Three strictly correlated electrons in a harmonic wire

On a continuous line, ρ is the density of oscillator levels of unit length, occupied by 1 in n = 0, 1 in n = 1 and 1 in n = 2. Pairs at distance d repel with w = exp(−d/5)/d. V is the least mean repulsion of any plan, a joint distribution of the three positions with density ρ.

Bounds on the repulsion are rounded outwards (lower ones down, upper ones up), but the terms of a sum to the nearest. Gaps come from the printed numbers.

Let N(x) be the mean number to the left of x. For falling, convex w, Seidl's plan is optimal (Colombo, De Pascale and Di Marino): draw t uniformly from (0, 1), and put the electrons where N(x) = t, t + 1 and t + 2. It keeps the count in every interval as steady as whole numbers allow. Here the electrons' territories meet at x = −0.65 and 0.65.

To bound its energy, cut t into K equal slices. Since w is convex, a pair's mean repulsion in a slice is at least w at its mean distance (Jensen), and at most the chord of w there, drawn across all distances that the positions' ranges allow (w at the least, if they are unbounded). For K = 5, with the chords from unrounded positions:
t | ranges of the positions | mean positions | repulsion ≥ | ≤
0 to 0.2 | −∞ to −1.81, −0.65 to −0.37, 0.65 to 0.94 | −2.135, −0.506, 0.794 | 0.4432 + 0.1901 + 0.5931 ≥ 1.226 | 1.563
0.2 to 0.4 | −1.81 to −1.48, −0.37 to −0.12, 0.94 to 1.21 | −1.635, −0.242, 1.074 | 0.5433 + 0.2147 + 0.5840 ≥ 1.342 | 1.410
0.4 to 0.6 | −1.48 to −1.21, −0.12 to 0.12, 1.21 to 1.48 | −1.342, 0.000, 1.342 | 0.5697 + 0.2178 + 0.5697 ≥ 1.357 | 1.417
0.6 to 0.8 | −1.21 to −0.94, 0.12 to 0.37, 1.48 to 1.81 | −1.074, 0.242, 1.635 | 0.5840 + 0.2147 + 0.5433 ≥ 1.342 | 1.410
0.8 to 1 | −0.94 to −0.65, 0.37 to 0.65, 1.81 to ∞ | −0.794, 0.506, 2.135 | 0.5931 + 0.1901 + 0.4432 ≥ 1.226 | 1.563

Averaging over the slices, with the last upper bound standing for V in gap/V:
K | V ≥ | V ≤ | gap/V | time
1 | 1.28 | no bound | – | 0.02 s
2 | 1.29 | 2.45 | 89% | 0.02 s
5 | 1.2986 | 1.4726 | 13% | 0.04 s
20 | 1.3020 | 1.3180 | 1.2% | 0.1 s
100 | 1.30265 | 1.30407 | 0.11% | 0.6 s
500 | 1.302729 | 1.302895 | 0.013% | 3 s

The dual certificate is the Kantorovich potential u, whose slope at x is the leftward force from the other electrons when one is at x. With u(−∞) = 0, uncertified and from unrounded positions:
x | ρ | N(x) | the others | u′ | u
−2.5 | 0.087 | 0.022 | −0.6, 0.7 | 0.35 | 0.54
−2 | 0.35 | 0.121 | −0.5, 0.8 | 0.53 | 0.76
−1.5 | 0.69 | 0.385 | −0.1, 1.2 | 0.65 | 1.06
−1 | 0.73 | 0.755 | 0.3, 1.7 | 0.69 | 1.39
−0.5 | 0.71 | 1.104 | −2.1, 0.8 | 0.18 | 1.67
0 | 0.85 | 1.500 | −1.3, 1.3 | 0.00 | 1.70
0.5 | 0.71 | 1.896 | −0.8, 2.1 | −0.18 | 1.67
1 | 0.73 | 2.245 | −1.7, −0.3 | −0.69 | 1.39
1.5 | 0.69 | 2.615 | −1.2, 0.1 | −0.65 | 1.06
2 | 0.35 | 2.879 | −0.8, 0.5 | −0.53 | 0.76
2.5 | 0.087 | 2.978 | −0.7, 0.6 | −0.35 | 0.54